Whole electrons as constraints: fulminic acid (HCNO) as the C–N bond stretches, (8e, 8o)

The model geometry is linear, with these bond lengths in Å: C–N 1.16; N–O 1.19; C–H 1.07. From there C–N is set to r = 1.16, 2.3, 2.9 and 3.7 Å, the pieces moving rigidly. At each point H is the Coulomb Hamiltonian of 8 electrons in the 8 active orbitals of a ¹A₁ CASSCF/cc-pVDZ solution, with 7 inner orbitals (5 a₁, 1 b₁, 1 b₂) kept full. This finite model is defined by its integrals in double precision, and its lower bounds say nothing about the continuum.

The active orbitals are rotated to diagonalize their Löwdin population on one side of the bond, A (C and H), assigned to A if that exceeds ½, and made natural within each side. At 3.7 Å, A has orbitals 1, 2 and 3 of these (C2v labels):
1 (a₁): σ on C; C 2s 70%, C 2p 30%
2 (b₂): C 2pπ
3 (b₁): C 2pπ
4 (a₁): σ(N–O); O 2p 48%, N 2s 43%
5 (a₁): σ on N; N 2p 50%, N 2s 38%
6 (b₂): π*(N–O); N 2p 75%, O 2p 25%
7 (b₁): π*(N–O); N 2p 61%, O 2p 27%, non-valence 12%
8 (a₁): σ*(N–O); N 2p 38%, O 2p 29%

E(r) is H's lowest singlet eigenvalue, in millihartree (mEh) from −167.784 hartree, and the stretching energy is E(3.7 Å) − E(1.16 Å). Do the density-matrix lower bounds share out fractions of an electron, and what does it buy to forbid that?

Energy bounds are rounded outwards (lower ones down, upper ones up). The gaps and percentages that follow come from the printed numbers.

⟨H⟩ is linear in the one- and two-electron density matrices (the moments), so its minimum under conditions that every state obeys is a lower bound, here certified in interval arithmetic. The minimizing moments are called the optimum. With annihilators a, occupations n = a†a and their total N, ⟨B†B⟩ ≥ 0 for any linear combination B of monomials aa (D), a†a† (Q) or a†a (G). For aaa (T1) or a†aa (T2), the three-electron terms cancel in ⟨B†B + BB†⟩ ≥ 0. The moments are spin-invariant, and obey the sum rules ⟨X(N − 8)⟩ = ⟨XS_z⟩ = 0 for X = 1 or a†a.

A count K, meaning a sum of occupations with integer coefficients, has integer eigenvalues, so ⟨(K − j)(K − j − 1)⟩ ≥ 0 for every whole j. This cut is linear in the moments. It says that if ⟨K⟩ has the fractional part f, then K's variance is at least f(1 − f), where G only asks for 0.

Full CI gives a numerically exact trial state Ψ, and a stretching energy of 217.626 mEh. Each lower bound below is followed by its gap to the trial energy, as a share of that. N_A counts the active electrons on A, and is listed by its mean and variance (rounded and uncertified).
r | E ≤ | N_A in Ψ | E ≥ by DQG | its N_A | E ≥ by DQG+T1+T2 | its N_A
1.16 Å | −0.195 | 3.052, 0.855 | −15.03 (6.8%) | 3.055, 0.819 | −0.997 (0.37%) | 3.052, 0.848
2.3 Å | 246.895 | 3.002, 0.023 | 236.02 (5.0%) | 3.006, 0.024 | 246.643 (0.12%) | 3.002, 0.023
2.9 Å | 221.411 | 3.000, 0.003 | 212.68 (4.0%) | 3.002, 0.003 | 221.358 (0.024%) | 3.000, 0.003
3.7 Å | 217.431 | 3.000, 0.000 | 209.19 (3.8%) | 3.001, 0.000 | 217.411 (0.0092%) | 3.000, 0.000
At 3.7 Å neither optimum clearly breaks the cut for N_A, but other counts can still be too sharp.

At 3.7 Å, Ψ has the leading weights |21022100⟩ 0.950, |01222100⟩ 0.032, |21020120⟩ 0.0067, |21002102⟩ 0.0027 (digits are occupations), and the mean occupations 1.93, 1.00, 0.07, 1.99, 1.98, 1.00, 0.02, 0.02. The DQG optimum has 1.92, 1.00, 0.08, 1.98, 1.97, 1.00, 0.03, 0.02. A search over coefficients 0 and ±1 now adds, at first one at a time, cuts that are violated by over 0.001 (n with no arrow counts both spins). Each line describes the optimum under the cuts above it, only the first few are shown, and a sum marked ≈ was taken before rounding. From DQG, each line's cut is the best of up to six tried.

From DQG, where E ≥ 209.19:
K = n₄↓ + n₅↓ + n₆↑ + n₇↓ + n₈↓ − n₁↓ − n₃↓ has the mean 1.500 and the variance 0.233, below 0.500×0.500 = 0.250 (in Ψ, 1.500 and 0.251). Imposing ⟨(K − 1)(K − 2)⟩ ≥ 0 gives E ≥ 210.22, with 12% of the gap closed.
K = n₁↓ + n₆↓ − n₁↑ has the mean 0.500 and the variance 0.227, below 0.500×0.500 = 0.250 (in Ψ, 0.500 and 0.250). Imposing ⟨K(K − 1)⟩ ≥ 0 gives E ≥ 211.85, with 32% of the gap closed so far.
K = n₂ + n₃↑ − n₆ has the mean 0.035 and the variance 0.019, below 0.035×0.965 = 0.034 (in Ψ, 0.033 and 0.032). Imposing ⟨K(K − 1)⟩ ≥ 0 gives E ≥ 211.92, with 33% of the gap closed so far.
K = n₂ + n₃↑ + n₆ has the mean 2.0333 and the variance 0.0242, below 0.0333×0.9667 = 0.0322 (in Ψ, 2.0329 and 0.0318). Imposing ⟨(K − 2)(K − 3)⟩ ≥ 0 gives E ≥ 211.98, with 34% of the gap closed so far.
K = n₁↑ + n₂↑ + n₇↑ − n₁↓ − n₇↓ has the mean 0.4998 and the variance 0.2439, below 0.4998×0.5002 = 0.2500 (in Ψ, 0.5000 and 0.2501). Imposing ⟨K(K − 1)⟩ ≥ 0 gives E ≥ 212.06, with 35% of the gap closed so far.

At 2.3 Å, the orbitals are 1 [σ on C, a₁], 2 [C 2pπ, b₂], 3 [C 2pπ, b₁], 4 [σ(N–O), a₁], 5 [σ on N, a₁], 6 [π*(N–O), b₂], 7 [π*(N–O), b₁] and 8 [σ*(N–O), a₁], with the first 3 on A. Ψ has the leading weights |21022100⟩ 0.920, |01222100⟩ 0.038, |22022000⟩ 0.010, |21020120⟩ 0.0081, and the mean occupations 1.91, 1.00, 0.08, 1.99, 1.97, 1.00, 0.02, 0.02. The DQG optimum has 1.90, 1.01, 0.10, 1.98, 1.96, 0.99, 0.03, 0.02.

From DQG, where E ≥ 236.02:
K = n₁↓ + n₆↓ + n₈↓ − n₁↑ − n₈↑ has the mean 0.948 + 0.496 + 0.012 − 0.948 − 0.012 ≈ 0.496 and, from its terms' variances and covariances, the variance 0.049 + 0.250 + 0.011 + 0.049 + 0.011 + 2(−0.011 − 0.007 − 0.044 + 0.005 + 0.000 − 0.002 + 0.000 + 0.005 − 0.009 − 0.007) ≈ 0.230, below 0.496×0.504 = 0.250 (in Ψ, 0.498 and 0.252). Imposing ⟨K(K − 1)⟩ ≥ 0 gives E ≥ 237.17, with 11% of the gap closed.
K = n₁↑ + n₃↑ − n₆↓ has the mean 0.5038 and the variance 0.2414, below 0.5038×0.4962 = 0.2500 (in Ψ, 0.5004 and 0.2527). Imposing ⟨K(K − 1)⟩ ≥ 0 gives E ≥ 237.67, with 15% of the gap closed so far.
K = n₂↓ + n₇↓ − n₇↑ has the mean 0.5035 and the variance 0.2444, below 0.5035×0.4965 = 0.2500 (in Ψ, 0.5024 and 0.2503). Imposing ⟨K(K − 1)⟩ ≥ 0 gives E ≥ 237.78, with 16% of the gap closed so far.
K = n₄↑ + n₇↓ + n₈↑ has the mean 1.0192 and the variance 0.0170, below 0.0192×0.9808 = 0.0188 (in Ψ, 1.0147 and 0.0149). Imposing ⟨(K − 1)(K − 2)⟩ ≥ 0 gives E ≥ 237.85, with 17% of the gap closed so far.

The lower bounds after up to 48 such cuts each (at most 12 a round), with the share of each gap that the cut for N_A alone closes, and that all of them close (– if the search found none violated by over 0.001 at the start, or there was no gap):
r | DQG and cuts | N_A alone | all cuts | DQG+T1+T2 and cuts | N_A alone | all cuts
1.16 Å | −14.98 (6.8%) | – | 0.3% | −0.997 (0.37%) | – | –
2.3 Å | 237.86 (4.2%) | – | 17% | 246.643 (0.12%) | – | –
2.9 Å | 215.44 (2.7%) | – | 32% | 221.358 (0.024%) | – | –
3.7 Å | 212.22 (2.4%) | – | 37% | 217.411 (0.0092%) | – | –

At 3.7 Å, DQG with cuts (7.1 s, the whole search included) is still looser than DQG+T1+T2 without (2.4 s). In this orbital space the stretching energy is at least 209.19 − (−0.195) = 209.385 mEh by DQG, and at least 217.411 − (−0.195) = 217.606 by DQG+T1+T2.